Hooke's atom, between two solvable couplings

Two electrons in ℝ³ have H = ½(p₁² + p₂² + r₁² + r₂²) + V in oscillator units, with V = 3/r at distance r. In atomic units that is ω = 1/9. E is the lowest level with relative angular momentum 1 (a triplet) and an unexcited centre of mass.

Bounds are rounded outwards (lower ones down, upper ones up), and λ's fraction of the way between the solvable couplings is rounded down. Relative errors come from the printed numbers.

Write the state as f(r) times the free r exp(−r²/4). On f, H = 4 + K + V, and means ⟨…⟩ have the weight r⁴ exp(−r²/2). Here Krᵏ = k rᵏ − k(k + 3) rᵏ⁻². With V = λ/r and ε = E − 4, f = Σcₖrᵏ needs k(k + 3)cₖ = λcₖ₋₁ + (k − 2 − ε)cₖ₋₂, with c₀ = 1.

To end at degree 1 the series needs ε = 1, and then c₁ = (1/4)λ and c₂ = −1/10 + (1/40)λ². The largest zero of c₂, λ² = 4, λ ≈ 2.00000, gives the nodeless ground state f ≈ 1 + 0.5000r.

To end at degree 2 the series needs ε = 2, and then c₁ = (1/4)λ, c₂ = −1/5 + (1/40)λ² and c₃ = −(1/40)λ + (1/720)λ³. The largest zero of c₃, λ² = 18, λ ≈ 4.24264, gives likewise f ≈ 1 + 1.061r + 0.2500r².

ε(λ) is concave, being a minimum of linear functions, and λ = 3 lies at least 0.44590 of the way from 2.00000 to 4.24264, so ε ≥ 1 + 0.44590 ≥ 1.445. The two exact states, used as trial states, give the tangents 1 + 1 × 0.47145 ≤ 1.472 and 2 − 1.24264 × 0.42309 ≤ 1.475, whose slopes are their means of 1/r. The chord can be rescaled. Give the first problem 0.57 of the relative kinetic energy and 0.495 of the trap, and the second the rest. They use 2.00000(0.57³ × 0.495)^¼ + 4.24264(0.43³ × 0.505)^¼ ≈ 2.9996 of λ, so ε ≥ (7/2)√(0.57 × 0.495) + (9/2)√(0.43 × 0.505) − 5/2 ≥ 1.4560.

At λ = 3 itself, take ε = 1.357, the best from a scan, and stop at degree 2, working with exact coefficients and rounding only for display:
f ≈ 1 + 0.75r + 0.0893r²
(K + V − 1.357)f ≈ 0.0001500r + 0.05742r².
Both are positive, so Barta gives ε ≥ 1.357.
With 2.25 and degree 1:
f ≈ 1 + 0.75r
(K + V − 2.25)f ≈ −0.9375r.
Their signs differ everywhere, so the mean energy is lower and ε ≤ 2.25.

⟨Krᵏ⟩ = 0 and ⟨r⟩ = μ = (8/3)√(2/π) ≈ 2.127692 give ⟨r²⟩ = 5, ⟨r³⟩ = 6μ and ⟨r⁴⟩ = 35. So Barta's unrounded f has ⟨f²⟩ ≈ 9.8862, mean 1.357 + 0.102911 and variance 0.00110. The series ends at degree 3 with one change of sign at λ ≈ 2.185, where the second level is therefore at least 3, and it rises with λ, so Temple subtracts 0.00110/(3 − 1.459911).

Against the estimate ε ≈ 1.45933766 from 14 powers:
method | ε | relative error
chord | ≥ 1.445 | 0.98%
rescaled chord | ≥ 1.4560 | 0.23%
series of degree 2 | ≥ 1.357 | 7.0%
Temple | ≥ 1.45919 | 0.010%
better tangent | ≤ 1.472 | 0.87%
series of degree 1 | ≤ 2.25 | 54%
mean of Barta's f | ≤ 1.45992 | 0.040%
Hence 5.45919 ≤ E ≤ 5.45992.